Six particles with a Coulomb-plus-linear potential: the lowest level of each permutation symmetry

Six particles of equal mass move in the three-dimensional continuum at zero total momentum, with H = Σpᵢ²/2m + Σv(rᵢⱼ) over 15 pairs and v(r) = r − 2/r. Units are ħ = m = 1. Functions of their positions are sorted by Young diagrams, from the symmetric [6] to the antisymmetric [1,1,1,1,1,1]. Bound the bottom E of the spectrum for each diagram. Which orderings follow?

Bounds and ranges are rounded outwards (lower ends down, upper ends up). Gaps come from the printed numbers.

Pairs. At zero total momentum H is the sum over pairs of ap² + v with a = 2/6 (Hall–Post), so an even pair is above that operator's lowest even level, and an odd pair above its lowest odd one. These are at least −2.523 and 0.521. On average, even pairs outnumber odd ones by the diagram's content, Σ(column − row).
Stars. H is also half the sum, over each choice of a central particle, of the others moving independently around it in ap² + v with a = 1/5 (Lévy-Leblond). They must fill its levels as if each column of the diagram were one kind of fermion. Let Fₙ be the sum of the lowest n states; labels such as 1p count the levels within a partial wave. A column of length n then contributes [(6 − n)Fₙ + nFₙ₋₁]/2. The lowest states are at or above −4.706 (1s), −0.385 (1p ×3) and −0.202 (2s).
diagram | content | even, odd pairs | pairs: E ≥
[6] | 15 | 15, 0 | −37.85
[5,1] | 9 | 12, 3 | −28.72
[4,2] | 5 | 10, 5 | −22.63
[4,1,1] | 3 | 9, 6 | −19.59
[3,3] | 3 | 9, 6 | −19.59
[3,2,1] | 0 | 7.5, 7.5 | −15.02
[3,1,1,1] | −3 | 6, 9 | −10.45
[2,2,2] | −3 | 6, 9 | −10.45
[2,2,1,1] | −5 | 5, 10 | −7.41
[2,1,1,1,1] | −9 | 3, 12 | −1.32
[1,1,1,1,1,1] | −15 | 0, 15 | 7.81
Stars beat pairs for none of these; for [1,1,1,1,1,1] they give 3 F₅ ≥ −18.19.

Upper bounds come from one determinant for each column, a product that has exactly that symmetry because the columns fill nested sets of oscillator orbitals, the lowest being exp(−r²/2s), filled in the order x, y, z, xx, xy, xz, yy, …. With Q quanta, their internal kinetic energy is (Q + 7.5)/2s, and their potential energy is a sum of Talmi integrals Iₖ, the means of v in the densities r²ᵏ exp(−r²/2s). As v is concave in r², any tangent α + λr² lies above it, and that solvable problem bounds E from the same side (envelope theory). The gap to the best lower bound is relative to the trial state's kinetic energy.
diagram | Q | ⟨V⟩ | s | E ≤ | envelope: E ≤ | gap
[6] | 0 | 15I₀ | 0.0836 | −31.00 | −9.82 | 15%
[5,1] | 1 | 12I₀ + 3I₁ | 0.113 | −20.26 | −3.06 | 22%
[4,2] | 2 | (39/4)I₀ + (9/2)I₁ + (3/4)I₂ | 0.145 | −12.04 | 2.42 | 32%
[4,1,1] | 2 | 9I₀ + 6I₁ | 0.147 | −11.39 | 2.42 | 25%
[3,3] | 3 | (33/4)I₀ + (9/2)I₁ + (9/4)I₂ | 0.177 | −5.57 | 7.05 | 47%
[3,2,1] | 3 | 7I₀ + 7I₁ + I₂ | 0.181 | −4.57 | 7.05 | 36%
[3,1,1,1] | 3 | 6I₀ + 9I₁ | 0.184 | −3.78 | 7.05 | 23%
[2,2,2] | 4 | 5I₀ + 8I₁ + 2I₂ | 0.217 | 1.48 | 11.09 | 45%
[2,2,1,1] | 4 | (17/4)I₀ + (19/2)I₁ + (5/4)I₂ | 0.219 | 2.03 | 11.09 | 36%
[2,1,1,1,1] | 5 | (23/8)I₀ + (95/8)I₁ − (19/8)I₂ + (21/8)I₃ | 0.25 | 6.50 | 14.71 | 31%
[1,1,1,1,1,1] | 7 | (29/2)I₁ − 5I₂ + (11/2)I₃ | 0.314 | 15.13 | 21.03 | 32%

What follows. The bounds order 37 of the 55 pairs of diagrams, through chains of these steps: [6] is below [5,1] and [4,2]; [5,1] is below [4,1,1], [3,3] and [3,2,1]; [4,2] and [4,1,1] are below [3,1,1,1], [2,2,2] and [2,2,1,1]; [3,3], [3,2,1] and [3,1,1,1] are below [2,1,1,1,1]; [2,2,2], [2,2,1,1] and [2,1,1,1,1] are below [1,1,1,1,1,1]. The step from [6] to [5,1] costs between 2.2 and 18.